Two bosons on a ring with a barrier

Two bosons (ħ = m = 1) move in the continuum on a ring of circumference 8, with −4 ≤ x ≤ 4, in the potential v(x) = 0.2χ[−0.25, 0.25], where χ is 1 on its interval and 0 elsewhere. They have the Gaussian repulsion w(r) = 0.5 exp(−4r²) along the chord r = (8/π)|sin(πΔx/8)|. E is the lowest level without flux. What does a flux Φ of half a quantum do?

Bounds, including those on one-particle levels, are rounded outwards (lower ones down, upper ones up). Gaps come from the printed numbers.

The lowest one-particle levels are:
Φ | orbital | free wavenumber | energy to first order in v | certified at least
0 | 1 | 0 | 0 + 0.013 | 0.011
0 | 2, 3 | ±(1/4)π | 0.308 + 0.013 ± 0.012 | 0.308, 0.332
0 | 4, 5 | ±(1/2)π | 1.234 + 0.012 ± 0.011 | 1.234, 1.257
½ | 1, 2 | ±(1/8)π | 0.077 + 0.013 ± 0.012 | 0.077, 0.100
Dropping w gives E ≥ 2 × 0.011 = 0.022.

A preliminary trial state gives E ≤ 0.07. Bazley's inequality w ≥ P[P(w + c)⁻¹P]⁻¹P − c holds for any projection P and shift c > 0. If P keeps the orbital products with energy under the cutoff 0.07 + c, all others stay at or above 0.07, and a finite matrix gives the bound. For the orbitals (1,1) alone, ⟨w⟩ ≈ 0.057 would become 1/4.437 − 0.2 ≈ 0.025 at c = 0.2. The cutoff 0.27 keeps one state and gives 0.047. The best trial state's main configurations in the first eight orbitals have these uncertified weights.
orbitals | energy | in that matrix's lowest state | in the best trial state
(1,1) | 2 × 0.011 = 0.022 | 1.0000 | 0.9875
(2,2) | 2 × 0.308 = 0.616 | left out | 0.0064
(3,3) | 2 × 0.332 = 0.664 | left out | 0.0051
(1,3) | 0.011 + 0.332 = 0.343 | left out | 0.0004
(4,4) | 2 × 1.234 = 2.468 | left out | 0.0003
(5,5) | 2 × 1.257 = 2.514 | left out | 0.0002
all others | – | under 0.0005 | 0.0001

Rayleigh–Ritz gives upper bounds, and gaps are relative to w's effect, 0.0463.
c | cutoff | states | lower | upper | gap | time
0.2 | 0.27 | 1 | 0.047 | 0.079 | 69% | 20 ms
1 | 1.07 | 6 | 0.0640 | 0.0702 | 13% | 20 ms
3 | 3.07 | 17 | 0.0675 | 0.0689 | 3.0% | 20 ms
10 | 10.07 | 55 | 0.068307 | 0.068394 | 0.19% | 30 ms
30 | 30.07 | 157 | 0.0683445 | 0.0683489 | 0.0095% | 40 ms
At the fixed cutoff 10.07, c = 0.5 gives 0.067068, c = 5 gives 0.068226, c = 10 gives 0.068307 and c = 11 gives only the omitted states' 10.07 − 11 = −0.93. Altogether 0.0683445 ≤ E ≤ 0.0683489.

The same method encloses the other state.
state | bound without w | main orbitals and weight | lower | upper | minus E
lowest level at Φ = ½ | 0.154 | (1,1), 79% | 0.2126787 | 0.2126826 | [0.1443298, 0.1443381]
The flux raises the ground state by between 0.1443298 and 0.1443381.

Other repulsions give:
w | ground state at Φ = 0 | at Φ = ½ | shift
0.05 exp(−4r²) | [0.02784, 0.02785] | [0.16236, 0.16237] | [0.13451, 0.13453]
0.125 exp(−4r²) | [0.03571, 0.03572] | [0.17327, 0.17328] | [0.13755, 0.13757]
0.25 exp(−4r²) | [0.04776, 0.04777] | [0.18883, 0.18884] | [0.14106, 0.14108]
0.75 exp(−4r²) | [0.08510, 0.08512] | [0.23038, 0.23040] | [0.14526, 0.14530]